Delsarte–Yudin bounds for 70 pure states on ℂP³ with the Coulomb repulsion 1/r

N = 70 pure states of a system with 4 levels act as classical particles. Unit vectors x and y have the distance r = √(1 − |⟨x,y⟩|²). The energy E sums 1/r over all 2415 pairs, and E₀ is its minimum.

Bounds are rounded outwards (lower ones down, upper ones up). Gaps come from the printed bounds, and shares of the gap are rounded so that they add up.

With t = |⟨x,y⟩|², a pair has f(t) = 1/(1 − t)^(1/2). The zonal polynomials of ℂP³ are P₁ = (4t − 1)/3, P₂ = (15t² − 10t + 1)/6, P₃ = (56t³ − 63t² + 18t − 1)/10, P₄ = (210t⁴ − 336t³ + 168t² − 28t + 1)/15, … By the addition theorem, each structure factor S_k = 1 + (1/35) Σ_pairs P_k(t) is a sum of squares. For h = Σ c_k P_k,
E = 2450 c₀ − 35 h(1) + Σ_pairs (f − h) + 35 Σ_(k≥1) c_k S_k,
so E₀ ≥ 2450 c₀ − 35 h(1) if h ≤ f and c₁, c₂, … ≥ 0.

Where should h touch f? The uniform moments are ⟨t^j⟩ = 1/4, 1/10, 1/20, 1/35, … If S₁ to S_m vanished, a particle's 69 partners would have Σ t^j = 70⟨t^j⟩ − 1 = 33/2, 6, 5/2, 1, … up to j = m. Rule m, the Gauss or Radau quadrature for these sums, puts w partners at each root t of a polynomial. As f's derivatives are nonnegative, its Hermite interpolant there is an h ≤ f. Each has c_k ≥ 0, and proves E₀ ≥ 35 Σ w f. The last column is the rule's own 1 + Σ w P_(m+1)(t), which no real configuration can make negative. All entries are calculated from the unrounded t and w.
m | polynomial | t (w) | f(t) | lower bound | S_(m+1)
1 | 46t − 11 | 0.239 (69) | 1.146 | 2768.6 | −5.1
2 | t(11t − 4) | 0 (23.63), 4/11 (45.38) | 1.000, 1.254 | 2817.6 | −1.8
3 | 27t² − 14t + 1 | 0.086 (38.5), 0.433 (30.5) | 1.046, 1.328 | 2826.78 | 1.0
At m = 4, the rule has a root outside (0, 1). Rule 3 has S₅ = 2.3, S₆ = −0.037, S₇ = 1.1, S₈ = 1.3, S₉ = 0.86.

For an explicit h of degree 3, round the nodes to 0.1, 0.1, 0.45, 0.45 (doubled where h is tangent). Calculated unrounded and shown to 6 decimals, f's divided differences are
order 0: 1.054093, 1.054093, 1.3484, 1.3484
order 1: 0.585607, 0.840878, 1.225818
order 2: 0.729345, 1.099829
order 3: 1.058528
h = 1.054093 + 0.585607(t − 0.1) + 0.729345(t − 0.1)² + 1.058528(t − 0.1)²(t − 0.45)
= 0.998062 + 0.545591t + 0.041302t² + 1.058528t³
= 1.191516 + 0.770085 P₁ + 0.492858 P₂ + 0.189023 P₃.
Here f − h = (t − 0.1)²(t − 0.45)² f⁽⁴⁾(ξ)/24 ≥ 0, h(1) = 2.643482 and E₀ ≥ 2826.6.

Rule 3 violates S₆ ≥ 0. Linear programs go further, with h ≤ f proved in interval arithmetic.
degree | k > 3 held at S_k ≈ 0 | nearest shells t (w) with w ≥ 0.01, uncertified | lower bound | next S_k ≤ −0.002 (k ≤ 16) | seconds
6 | 6 | 0 (0.46), 0.087 (38.14), 0.433 (30.4) | 2826.80 | – | 0.03

The best of 1000 numerical descents has, numerically, 70 inequivalent sites, with t from 6×10⁻⁵ to 0.584. Its verified energy gives 2826.80 ≤ E₀ ≤ 2828.01. Random positions average 2898.00, so the correlation energy (the amount that the upper bound saves) is 69.99. Relative to the correlation energy, the gap is 85% at degree 1, 15% at 2, 1.8% at 3 and 1.7% at 6.

Of the remaining gap of 1.21, Σ (f − h) supplies 60.5% (all shares are uncertified, and from unrounded values). Here the trial's pairs are assigned to the relaxed optimum's nearest shell in t:
r | partners, relaxed | partners, trial | share of gap
0.753 | 30.4 | 29.54 | 46.5%
0.955 | 38.1 | 30.77 | 12.9%
1.000 | 0.46 | 8.69 | 1.1%
The S_k supply 39.5%. Forbidding P_k at degree 6 adds the last column to the relative gap. A 0 means zero within the solvers' tolerance.
k | c_k | relaxed S_k | trial S_k | share of gap | loss
1 | 0.763 | 0 | 1.9×10⁻⁵ | under 0.1% | 481%
2 | 0.476 | 0 | 0.00072 | 1.0% | 78%
3 | 0.168 | 0 | 0.017 | 8.5% | 12%
4 | 0 | 1.0 | 1.4 | 0% | 0
5 | 0 | 2.2 | 1.5 | 0% | 0
6 | 0.0155 | 0 | 0.66 | 30.0% | 0.028%

No slack term can exceed the gap, so a ground state has every r ≥ 0.28 (by interval bounds on the last f − h; the trial's least is 0.645) and S₁ ≤ 1.21/(35c₁) ≤ 0.046.